Casimir bounds for Ni₄Fe₄ as a square prism

Sites 1, 4, 6, 7 are Ni²⁺ (s = 1); sites 2, 3, 5, 8 are Fe³⁺ (s = 5/2). H = Σ J Sᵢ·Sⱼ over 12 bonds (model values, cm⁻¹):
J = 20 on 1–5, 2–6, 3–7, 4–8
J = 10 on 1–2, 2–3, 3–4, 5–6, 5–8, 7–8
J = 8 on 1–4, 6–7
Bound E₀, the lowest of its 104,976 energies, by splitting H into solvable pieces.

Bounds are rounded outwards (lower ones down, upper ones up). Gaps, the slack and its shares come from the printed numbers.

If H is a sum of pieces, E₀ is at least the sum of their lowest eigenvalues. S(A) sums the spins on the sites A, so S(A)² = Σ s(s+1) + 2Σ Sᵢ·Sⱼ. Two such spins of sizes a and b, coupled to c (written a ⊗ b → c), have S(A)·S(B) = [c(c+1) − a(a+1) − b(b+1)]/2. Images are under the 4 symmetries generated by (1 4)(2 3)(5 8)(6 7) and (1 6)(2 5)(3 8)(4 7).

Minimizing each bond, E₀ ≥ −4×10×1×(5/2 + 1) − 2×8×1×(1 + 1) − 4×20×1×(5/2 + 1) − 2×10×(5/2)×(5/2 + 1) = −627. That would need S₁·S(2,4,5) = −2×3.5 − 2 = −9, below its minimum −7.

A star is a site with some of its neighbours. A linear program shares the couplings among stars:
  10 S₁·S(2,5) ≥ −10×1×(5 + 1) = −60; likewise S₄·S(3,8), S₆·S(2,5) and S₇·S(3,8)
  4 S₁·S(4,5) ≥ −4×1×(7/2 + 1) = −18; likewise S₄·S(1,8), S₆·S(2,7) and S₇·S(3,6)
  5 S₂·S(3,6) ≥ −5×(5/2)×(7/2 + 1) = −56.25; likewise S₃·S(2,7), S₅·S(1,8) and S₈·S(4,5)
  S₁·S₅ ≥ −1×(5/2 + 1) = −3.5; likewise S₂·S₆, S₃·S₇ and S₄·S₈
Pairs in several pieces get their full J: 2×4 = 8 on 1–4; 10 + 5 + 4 + 1 = 20 on 1–5; 2×5 = 10 on 2–3 (and pairs equivalent by symmetry). So E₀ ≥ −4×60 − 4×18 − 4×56.25 − 4×3.5 = −551. Bicliques such as S(1,3)·S(2,4) gain nothing.

Any state's mean energy bounds E₀ from above. A collinear state with 2, 4, 5, 7 down satisfies every bond and gives −2×62.5 − 4×50 − 4×25 − 2×8 = −441. In a coupled state Sᵢ acts as gᵢS(A) (projection theorem), with g = 1 at first. Joining A to B adds the energy K times the product S(A)·S(B), where K = Σ J gᵢgⱼ over the bonds between them:
  Align S(1,6) to 2: g = 1/2.
  Align S(2,5) to 5: g = 1/2.
  Align S(3,8) to 5: g = 1/2.
  Align S(4,7) to 2: g = 1/2.
  S(1,6) with S(2,5), 2 ⊗ 5 → 3: product (12 − 6 − 30)/2 = −12, K = 2×10×(1/2)×(1/2) + 2×20×(1/2)×(1/2) = 15, energy −180; g scales by (6 − 12)/12 = −1/2 and 3/2.
  S(1,2,5,6) with S(4,7), 3 ⊗ 2 → 5: product (30 − 12 − 6)/2 = 6, K = 2×8×(−1/4)×(1/2) = −2, energy −12; g scales by (12 + 6)/30 = 3/5 and 2/5.
  S(1,2,4,5,6,7) with S(3,8), 5 ⊗ 5 → 0: product (0 − 30 − 30)/2 = −30, K = 2×10×(9/20)×(1/2) + 2×10×(1/5)×(1/2) + 2×20×(1/5)×(1/2) = 10.5, energy −315.
So E₀ ≤ −180 − 12 − 315 = −507, with S = 0.

method | certified E₀ | relative gap to −522.95
12 bonds | ≥ −627.00 | 20%
+ 32 stars | ≥ −551.00 | 5.4%
+ 6 bicliques | ≥ −551.00 | 5.4%
+ mixtures of S(A)², S(B)², S(A)·S(B) (<0.1 s) | ≥ −551.00 | 5.4%
SDP, ⟨O†O⟩ ≥ 0 for O linear in the spins (10 moments, <0.1 s) | ≥ −709.00 | 36%
SDP, O quadratic (128 moments, <0.1 s) | ≥ −524.06 | 0.21%
collinear | ≤ −441.00 | 16%
coupled | ≤ −507.00 | 3.1%
matrix-product state (46 multiplets kept, S = 0, 0.4 s) | ≤ −522.95 | 0

Uncertified ⟨Sᵢ·Sⱼ⟩, averaged over images, in the matrix-product state (coupled state in brackets): −2.63 (−3.00) on 1–2, −0.98 (−0.75) on 1–4, −3.16 (−3.00) on 1–5, −7.47 (−6.75) on 2–3. The last split's slack, −522.95 + 551 = 28.05, divides among its pieces by how far their means in that state (from unrounded correlations) exceed their minima:
piece | mean | minimum | share with images
5 S₂·S(3,6) | −53.14 | −56.25 | 44%
10 S₁·S(2,5) | −57.87 | −60 | 30%
4 S₁·S(4,5) | −16.56 | −18 | 21%
S₁·S₅ | −3.16 | −3.5 | 5%